Onsager's bound for 13 ions in a round harmonic trap

13 classical point ions move in three dimensions, each of charge q = 1. A pair at distance r has the energy qq′/r, and the trap gives each particle ρ²/2, where ρ is its distance from the centre. A charge 2 of the same sign is fixed at the centre. Enclose the lowest energy E₀.

Bounds are rounded outwards (lower ones down, upper ones up). Gaps come from the printed bounds.

Onsager's idea is to smear each charge over a ball of radius a. By Newton's theorem that can only lower the repulsions, and it adds the self-energy 3q²/(5a). The result is a charged fluid, whose energy is convex in its density, so it can't lie below the fluid's equilibrium.

The fluid. A layer that encloses the charge y balances at ρ³ = y, and adds (3/2)(y²)^(1/3) per unit charge, whose integral is 0.9(y⁵)^(1/3). Here y runs from 2 to 15, so ρ runs from 1.2599 to 2.4662 and the energy is 79.252.

Smearing also raises a particle's trap energy by (3/10)qa². The two costs are least at a³ = q, when the ball has the fluid's density, and then total 0.9q²/a. So a = 1, and with the unrounded a each particle costs 0.9. Subtracting 11.700 gives E₀ ≥ 67.552.

The best of 300 numerical descents gives 67.552 ≤ E₀ ≤ 68.106. Its particles lie at these ρ:
fluid | crystal | 2a | median distance to the nearest particle
1.26–2.47 | 13 at 1.86–1.88 | 2.00 | 1.72

Overlapping balls account for 1.1% of the gap (uncertified, from unrounded values): 27 pairs within 2.00, the closest at 1.65. The rest is the smeared crystal's energy above the fluid's. Relative to the correlation energy, 11.15, by which the crystal undercuts the 79.252 of the fluid, the gap is 5.0%. Other shapes, each at its best size, do no better:
smearing | lower bound | gap
hollow spheres | 66.96 | 10%
Gaussian clouds | 67.155 | 8.5%

By the virial theorem the trap holds a third of E₀, so in any ground state its energy is between 22.517 and 22.702, and the root-mean-square ρ between 1.8612 and 1.8689.